Closed-form bounds for a benzenoid C₂₈H₁₆ hydrocarbon of seven rings in the Hubbard model

The molecule is C₂₈H₁₆, with the SMILES c1ccc2cc3cc4c(cc3cc2c1)c1cccc2ccc3cccc4c3c21. Its 28 carbons, numbered in that order, have one π orbital each, and the 34 bonds are 1–2–…–14, 15–16–…–28, 1–14, 4–13, 6–11, 8–26, 9–15, 15–28, 19–28 and 22–27. The Hamiltonian is H = −t Σ hᵢⱼ + U Σ nᵢ↑nᵢ↓, where hᵢⱼ = Σσ (c†ᵢσ cⱼσ + h.c.) hops along a bond. Here t = 1 and U = 1, so energies are in units of t.

We bracket E₀, the lowest energy of this finite lattice model with 28 π electrons, from the bond graph and its spectrum. Working figures are rounded, while bounds come from interval arithmetic.

Bounds are rounded outwards (lower ones down, upper ones up), and working figures to the nearest. Gaps and percentages come from the printed bounds.

The graph is bipartite, with the 14 atoms 1, 3, 5, 7, 9, 11, 13, 16, 18, 20, 22, 24, 26 and 28 on one sublattice and 14 on the other, so by Lieb's theorem the ground state has spin 0. Its adjacency matrix A has no zero eigenvalues, and the eigenvalues are ±x, where y = x² solves y¹⁴ − 34y¹³ + 509y¹² − … + 441 = 0. So x = 2.61332, 2.38529, 2.06914, 2.01613, 1.71351, 1.45840, 1.36764, 1.27117, 1.24101, 1 (twice), 0.80453, 0.51902 and 0.35870. Dropping the repulsion gives E₀ ≥ −2Σx ≥ −39.636.

At half filling the repulsion equals 0.5Σ(nᵢ − 1)². Shared equally among each atom's bonds, it leaves 34 dimers, whose lowest states are singlets at w/2 − √(w²/4 + 4), with w the mean of 1/degree over the two ends.

degrees | bonds | w | energy ≥
2 and 2 | 8 | 1/2 | −1.7656
2 and 3 | 16 | 5/12 | −1.8025
3 and 3 | 10 | 1/3 | −1.8403

These add up to −61.3678, worse than dropping the repulsion. Give each atom all of its repulsion and half of each hop. Its d neighbours act as one orbital with hopping √d/2, so that star's lowest energy is 0.25 − √(0.0625 + d). With 16 of degree 2 and 12 of degree 3, E₀ ≥ −16×1.1862 − 12×1.5000 = −36.9792.

Langer and Mattis's bound splits H − 7 by spin, into two copies of Tσ + 0.25Σsᵢ(nᵢσ − ½), where Tσ is one spin's hopping and sᵢ = 2nᵢ,−σ − 1 = ±1 is conserved. With s the diagonal matrix of those signs, each is at least −½tr√(A² + 0.0625 − 0.25(As + sA)). Changing sign on one sublattice reverses only the last term, so by concavity it can be dropped:
E₀ ≥ 7 − tr√(A² + 0.0625) ≈ 7 − 2(2.6253 + 2.3984 + 2.0842 + 2.0316 + 1.7317 + 1.4797 + 1.3903 + 1.2955 + 1.2659 + 2×1.0308 + 0.8425 + 0.5761 + 0.4372) = −33.4400, and the certified bound is E₀ ≥ −33.440.

From above, the free determinant has double occupancy 1/4 on each atom, so E₀ ≤ 7 − 2Σx ≤ −32.635.

The free determinant Φ can also be mixed with Σ(nᵢ↑ − ½)(nᵢ↓ − ½)Φ. Φ's bond orders pᵢⱼ = (sign A)ᵢⱼ are 0.585 (1–2), 0.737 (1–14), 0.535 (3–4), 0.607 (4–5), 0.482 (4–13), 0.601 (5–6), 0.553 (6–7), 0.471 (6–11), 0.671 (7–8), 0.498 (8–9), 0.419 (8–26), 0.629 (15–16), 0.540 (15–28), 0.648 (16–17), 0.688 (17–18), 0.580 (18–19), 0.506 (19–20), 0.536 (19–28), 0.774 (20–21) and 0.504 (27–28) up to symmetry. Before rounding, they have Σp⁴ = 4.586 over all pairs and Σp³ = 7.180 over bonds. By Wick's theorem the new state has norm² v = (28 + 2×4.586)/16 = 2.323, and lies (39.636 + 2×7.180)/(4v) = 5.811 above Φ. This two-state mixture has about −32.636 + 2.9055 − √(2.9055² + v), and gives E₀ ≤ −33.011.

With the two-state mixture, −33.440 ≤ E₀ ≤ −33.011, a gap of 1.3% of that state's binding energy from separate atoms. Redoing the closed-form constructions at other U gives:

U | E₀ ≥ | ≤ free determinant | ≤ two-state mixture | gap to the best of these
0.25 | −37.938 | −37.885 | −37.910 | 0.074%
0.5 | −36.343 | −36.135 | −36.234 | 0.30%
2 | −28.620 | −25.635 | −26.941 | 6.2%
3 | −24.822 | −18.635 | −21.148 | 17%
4 | −21.784 | −11.635 | −15.484 | 41%